Six quantum particles joined as a network of 10 bonds: bounds from springs

Six distinguishable particles of mass 1, except that numbers 2 and 6 have mass 10, move in the one-dimensional continuum at zero total momentum. They are bonded along 13, 14, 15, 16, 23, 24, 34, 35, 45, 56, and H = Σpᵢ²/2mᵢ + Σ_bonds v(r), with ħ = 1. Bound the ground-state energy E for v = √r and v = r.

Bounds are rounded outwards (lower ones down, upper ones up), and the constants in their formulas in the safe direction. Percentages come from the printed numbers.

If the kinetic energy is at least Σap², with each p conjugate to its bond, then E is at least the sum of the lowest levels e(a) of ap² + v. The naive split divides each particle's 1/2m equally among its bonds. Any springs kr²/2 on the bonds give a split that wastes nothing: if their ground state has ⟨r²⟩ = (1/2)D on a bond, then a = kD²/2 and p = Σₗ⟨rₗ·r⟩pₗ/⟨r²⟩ (optimized Hall–Post). In the tables D, a and e are rounded down in turn, and sums count each bond of a row. For k = 1 the normal modes' z = ω² solve (5z − 6)(z − 5)²(5z² − 26z + 4) = 0, and are 0.159, 1.20, 5, 5, 5.04, so Σω = ΣD ≈ 8.211.
bonds | naive a | D | a
13, 14, 35, 45 | 1/8 + 1/8 = 1/4 | 0.91006 | 0.41410
15, 34 | 1/8 + 1/8 = 1/4 | 0.89442 | 0.39999
16, 23, 24, 56 | 1/8 + 1/40 = 3/20 | 0.69553 | 0.24188

For v = √r, scaling gives e(a) ≥ 1.05961 a^(1/5). The best springs obey k ∝ 1/D^(3/4), solved by iteration (0.05 s) and rounded.
bond | naive e | e at k = 1 | tuned k | D | a | e
13 (×4) | 0.8030 | 0.88831 | 0.78 | 1.00622 | 0.39486 | 0.87990
15 (×2) | 0.8030 | 0.88217 | 0.8 | 0.98058 | 0.38461 | 0.87528
16 (×4) | 0.7250 | 0.79774 | 1 | 0.72381 | 0.26195 | 0.81056
Summing over bonds gives E ≥ 7.7180 (naive), 8.50854 (k = 1) and 8.51240 (tuned k). Parabolas α + 1.12 kr²/2 that touch v lie above it, so envelope theory gives Σα + (1/2)Σω ≤ 6.0186 + 3.8019 × √1.12, and E ≤ 10.0422. A Gaussian with variances sD has ⟨H⟩ ≤ 0.95046/s + 7.9636 s^(1/4), so E ≤ 8.5862 at s = 0.553. Write it as exp(−ρ²/4s). Any function of this hyperradius ρ sees at most −0.76037∇² + 5.5349 √ρ in 5 dimensions, the operator that reproduces those terms, so E ≤ 8.5608. A sum of 50 Gaussians reaches 8.5474 (14 s).
Thus 8.51240 ≤ E ≤ 8.5474. Relative to the best upper bound, the three splits fall short by 9.7%, 0.45% and 0.41%, and the envelope misses by 17%. Tuning the springs closes 10% of the gap left at k = 1.

For v = r, scaling gives e(a) ≥ 1.01879 a^(1/3). The best springs obey k ∝ 1/√D, solved by iteration (0.05 s) and rounded.
bond | naive e | e at k = 1 | tuned k | D | a | e
13 (×4) | 0.6417 | 0.75936 | 0.86 | 0.96803 | 0.40294 | 0.75248
15 (×2) | 0.6417 | 0.75064 | 0.87 | 0.94702 | 0.39012 | 0.74441
16 (×4) | 0.5413 | 0.63477 | 1 | 0.71277 | 0.25402 | 0.64521
Summing over bonds gives E ≥ 6.0154 (naive), 7.07780 (k = 1) and 7.07958 (tuned k). Parabolas α + 1.99 kr²/2 that touch v lie above it, so envelope theory gives Σα + (1/2)Σω ≤ 2.7513 + 3.9145 × √1.99, and E ≤ 8.2734. A Gaussian with variances sD has ⟨H⟩ ≤ 0.97862/s + 7.3876 √s, so E ≤ 7.1172 at s = 0.413. Functions of its hyperradius see at most −0.78290∇² + 3.4722 ρ in 5 dimensions, so E ≤ 7.1036. A sum of 50 Gaussians reaches 7.0971 (14 s).
Thus 7.07958 ≤ E ≤ 7.0971. Relative to the best upper bound, the three splits fall short by 15%, 0.27% and 0.25%, and the envelope misses by 17%. Tuning the springs closes 9% of the gap left at k = 1.